Bounds on the lowest ²A₁ level of three electrons on charges 1, 1/2, 1/2, 1/2 and 1/2 (trigonal bipyramid, R = 3 bohr)

Three electrons move in the continuum around fixed point charges: X(1) and X(2) are the poles of a trigonal bipyramid with every edge R, and X(3), X(4) and X(5) go round its equator, where R = 3. In atomic units Ĥ = h₁ + h₂ + h₃ + 1/r₁₂ + 1/r₁₃ + 1/r₂₃, with h = −∇²/2 − 1/r_X(1) − (1/2)/r_X(2) − (1/2)/r_X(3) − (1/2)/r_X(4) − (1/2)/r_X(5). Energies omit the Coulomb energy among the centres, 6·(1/4)/3 + 3·(1/2)/3 + (1/2)/4.899 ≈ 1.102. The point group is C3v, with X(1) at (0, 0, 2.04), X(2) at (0, 0, −2.86) and X(3) at (1.73, 0, −0.41) and the others placed by symmetry. In the sector ²A₁ (totally symmetric), the levels are E₀ ≤ E₁ ≤ …, with each multiplet counted once. Enclose E₀.

Bounds are rounded outwards (lower ones and ρ down, upper ones up). Percentage gaps come from the printed numbers.

The states of h below −0.214 are counted by the eigenvalues above 1 of its Birman–Schwinger kernel. Expanding that in 1425 Sturmians, with a bound on the rest, shows that eigenvalue number 30 is at most 0.968, so there are only 29: 10×a₁ + 9×e + a₂. Gaussian orbitals |i⟩ approximate those, and 4×a₁ + 2×e more allow for correlation. Bounds on their residuals prove h ≥ Σ eᵢ|i⟩⟨i| − 0.214(1 − P), where P projects on all 37. These are the main ones used below, with their radius about the centre of charge, their mean inverse distance from each kind of centre (which shows where they sit) and their e:

orbital | √⟨r²⟩ | ⟨1/r_X(1)⟩ | ⟨1/r_X(2)⟩ | ⟨1/r_X(3)⟩ | e
1a₁ | 2.18 | 0.81 | 0.27 | 0.42 | −1.1649
2a₁ | 2.63 | 0.57 | 0.44 | 0.41 | −0.9027
1e | 2.90 | 0.34 | 0.29 | 0.44 | −0.7313
3a₁ | 3.59 | 0.34 | 0.56 | 0.33 | −0.5989
4a₁ | 4.5 | 0.31 | 0.21 | 0.26 | −0.5112

Without repulsion a configuration has its bare energy, the sum of its e. Bazley's projection restores part of the repulsion: by Cauchy–Schwarz, 1/r₁₂ is at least the operator that is (Q r₁₂ Q)⁻¹ on a set Q of orbital pairs and 0 elsewhere. One use of it is to split Ĥ into pairs, as half the sum of hᵢ + hⱼ + 2/rᵢⱼ. Each term is then above −1.531 (³A₁) as a triplet and −1.589 (¹A₁) as a singlet. That gives (3/4)(−1.531 − 1.589) ≥ −2.340 for doublets, which have on average 3/2 pairs of each kind. With the three projected repulsions kept together, a state with an electron outside P is only known to lie above the other two electrons' bound plus that electron's −0.214. That is a ceiling on the bounds, at −1.907 − 0.214 = −2.121 for doublets. With all pairs in Q, the sectors with the lowest bounds are:

sector | lowest configuration | bare | configurations | E₀ ≥
²A₁ | (1a₁)² 2a₁ | −1.1649 − 1.1649 − 0.9027 = −3.2325 | 3179 | −2.195
²E | (1a₁)² 1e | −1.1649 − 1.1649 − 0.7313 = −3.0611 | 5621 | ceiling
²A₂ | 1a₁ (1e)² | −1.1649 − 0.7313 − 0.7313 = −2.6275 | 2451 | ceiling

The next bare energies in ²A₁ are 1a₁ (2a₁)² at −2.9703, (1a₁)² 3a₁ at −2.9287 and (1a₁)² 4a₁ at −2.8410. With Q limited to pairs of the lowest orbitals (38 s in all), the ceiling and the first two levels' bounds are:

orbitals | ²A₁ ceiling | E₀ ≥ | E₁ ≥
2 | −2.143 | −2.628 | −2.528
4 | −2.138 | −2.523 | −2.436
5 | −2.136 | −2.434 | −2.331
8 | −2.131 | −2.325 | −2.229
13 | −2.129 | −2.228 | −2.222
18 | −2.128 | −2.209 | −2.181
29 | −2.127 | −2.207 | ceiling
32 | −2.123 | −2.202 | ceiling
37 | −2.121 | −2.195 | ceiling

For a normalized ψ of K symmetrized correlated Gaussians, λ = ⟨Ĥ⟩ is an upper bound and r = (Ĥ − λ)ψ is the residual. If λ < ρ ≤ E₁, then (Ĥ − E₀)(Ĥ − ρ) ≥ 0, which gives Temple's E₀ ≥ λ − ‖r‖²/(ρ − λ). Even with half its kinetic energy, h is certified to stay above −1.77. So with T the electrons' kinetic energy and any s > 0, Ĥ + c ≥ (T + s)/2 for c = 5.31 + s/2. Dividing the product by Ĥ + c discounts the residual's short wavelengths, and gives the weighted bound E₀ ≥ λ − μ(ρ + c)/(ρ − λ) for a certified μ ≥ 2⟨r|(T + s)⁻¹|r⟩. Both norms are rounded up far enough to cover the rounding of λ.

²A₁ has ρ = −2.121, s = 1 and c = 5.81:

K | λ | ‖r‖² | μ | Temple's bound | weighted bound | seconds
1 | −2.045 | 0.498 | 0.183 | no bound | no bound | 0.2
2 | −2.106 | 0.474 | 0.101 | no bound | no bound | 0.4
4 | −2.125 | 0.374 | 0.0708 | −95.7 | −67.421 | 1
8 | −2.155 | 0.308 | 0.0328 | −11.22 | −5.714 | 2.3
16 | −2.168 | 0.204 | 0.0163 | −6.51 | −3.448 | 7.0
32 | −2.174 | 0.138 | 0.00612 | −4.78 | −2.600 | 24
64 | −2.176 | 0.0780 | 0.00215 | −3.60 | −2.321 | 81

In the last row ρ − λ = 0.055, so the weighted bound subtracts 0.00215·3.689/0.055 ≤ 0.145.

Here are the lower bounds together. In brackets is each one's gap to the best upper bound, relative to the ionization energy (the ion's ground energy, from a separate trial function, less this level's upper bound: −1.897 + 2.176 = 0.279 for ²A₁).

method | ²A₁
bare | −3.2325 (379%)
pairs | −2.340 (59%)
Bazley, 37 orbitals | −2.195 (6.8%)
Temple | −3.60 (510%)
weighted | −2.321 (52%)
E₀ ∈ | [−2.195, −2.176]

Adding at most 1.103 for the centres puts ²A₁ below −1.073, at least 0.323 below separated centres with one 1s electron on a charge 1, one 1s electron on a charge 1/2 and one 1s electron on another charge 1/2 (−1/2 − 1/8 − 1/8 = −0.75), which is not the only way to break up. The lowest doublet is ²A₁, as the same methods give at least −2.121 in every other sector. The last trial functions have these means, which are not bounds (Σ runs over the electrons or their pairs, and equivalent centres are averaged):

state | kinetic energy | r₁₂ | Σ1/rᵢⱼ | Σ1/r_X(1) | Σ1/r_X(2) | Σ1/r_X(3)
²A₁ | 0.906 | 4.15 | 0.885 | 1.686 | 1.082 | 1.161